Ground-state energy of a 3:1 mixture of vortices with Z = 1 and 8 in 2 dimensions

Classical vortices of the species P and Q, with charges Z = 1 and 8, fill a plane in the proportions 3:1. The pair energy is −Z_i Z_j ln r. A rigid background of charge density −1 neutralizes them, so a formula unit takes the area 11. Bound E₀, the infimum of the energy per formula unit P₃Q over all periodic arrangements, with any cell.

Bounds are rounded outwards (lower ones down, upper ones up). Gaps and other differences come from the printed bounds.

Spread each charge over a disc of radius a. That can only lower the repulsions, and the smeared system's field energy is nonnegative. Undoing the self-energy and the change in the background's attraction leaves (Z²/2)(ln a − 1/4) − πZa²/4 per particle (Onsager, Lieb and Narnhofer). With one radius for all, the best area is ΣZ²/ΣZ = 67/11, so a = 1.392 and E₀ ≥ −14.04 (bounds use the unrounded a). It's better to let each cover just the background that it neutralizes, which gives Z²(½ ln a − 3/8):
species | a | bound per particle | number
P | 0.56419 | −0.66119 | 3
Q | 1.5958 | −9.04462 | 1
The sum is E₀ ≥ −11.0282.

Neutral crystals can coexist as thick slabs, and their energies add. The table gives Ewald energies per particle. It has the pure crystals and the best compounds tried (overall or for this composition), whose free parameters are tuned within a range.
formula | structure type | if unmixed | change | value, at most
P | triangular | – | – | −0.660558
Q | triangular | – | – | −9.004693
PQ | checkerboard | −4.832626 | 0.0026 | −4.830004
PQ₂ | double rows (b/a = 3.74) | −6.223315 | 0.0028 | −6.220516
PQ₂ | snub square | −6.223315 | 0.0037 | −6.219653
P₃Q | centred kagome | −2.746592 | 0.16 | −2.582753
P₆Q | triangles in triangles | −1.852577 | −0.0044 | −1.856996
The lowest combination with the right composition is (1/2) Q + (1/2) P₆Q, with E ≤ −11.0018. Here P₆Q is p6mm with a = 4.021, Q at (0, 0), P at (0.422, 0.844). This state is 0.0264 above the better smearing bound. Overlaps account (from unrounded values) for 0.5% (P–P), 2.6% (P–Q) and 9.5% (Q–Q), and field energy for the rest.

More generally, replace each pair energy by a smooth h_ij(r) that is no larger. If the matrix of Fourier transforms ĥ_ij(k) is positive semidefinite, the sum of h over all pairs and self-pairs is a sum of squares over k, so keeping k = 0 alone gives E₀ ≥ [Σ n_i n_j ∫(h_ij − v_ij)/11 − Σ n_i h_ii(0)]/2, where n = 3, 1 and v_ij is the true pair energy. A semidefinite program takes h_ij as a Gaussian-smoothed pair energy plus a polynomial in r² times a Gaussian, and interval arithmetic verifies it. Its dual is the relaxed optimum, a set of neighbour shells (uncertified, and counted only above 0.02 neighbours) that no crystal need have. The uniform discs aren't among these functions, which is why a low degree can do worse. The table has the nearest shell of each kind of pair. Gaps are relative to ΣZ² = 67, the coupling of a formula unit.
method | P around P | Q around P | Q around Q | lower bound | gap | seconds (per Gaussian width)
one radius | – | – | – | −14.04 | 4.5% | –
own radii | – | – | – | −11.0282 | 0.039% | –
degree 3 | 6.9 at 1.11 | – | – | −11.199 | 0.29% | 0.6
degree 7 | 2.01 at 1.04 | 2.72 at 2.10 | 3.1 at 3.15 | −11.0335 | 0.047% | 0.99
degree 15 | 2.43 at 1.06 | 2.34 at 2.08 | 2.98 at 3.10 | −11.0177 | 0.024% | 2.0
degree 25 | 2.53 at 1.07 | 2.28 at 2.08 | 3.05 at 3.10 | −11.0173 | 0.023% | 2.7
So −11.0173 ≤ E₀ ≤ −11.0018. For comparison, Q has 6 Q around Q at 3.04; P₆Q has 2 P around P at 1.07, 2 Q around P at 2.08 and 6 Q around Q at 4.02.

Do the species mix? For one species with Z = 1 at density 1, the same method proves an energy ε of at least −0.6605588 per particle. By scaling, a fully separated state, whatever its crystals, has E ≥ Σ n Z²(ε + ¼ ln Z) ≥ −10.9864, and the pure crystals above give E ≤ −10.9863. The combination above is lower, so mixing saves between 0.0154 and 0.031 per formula unit.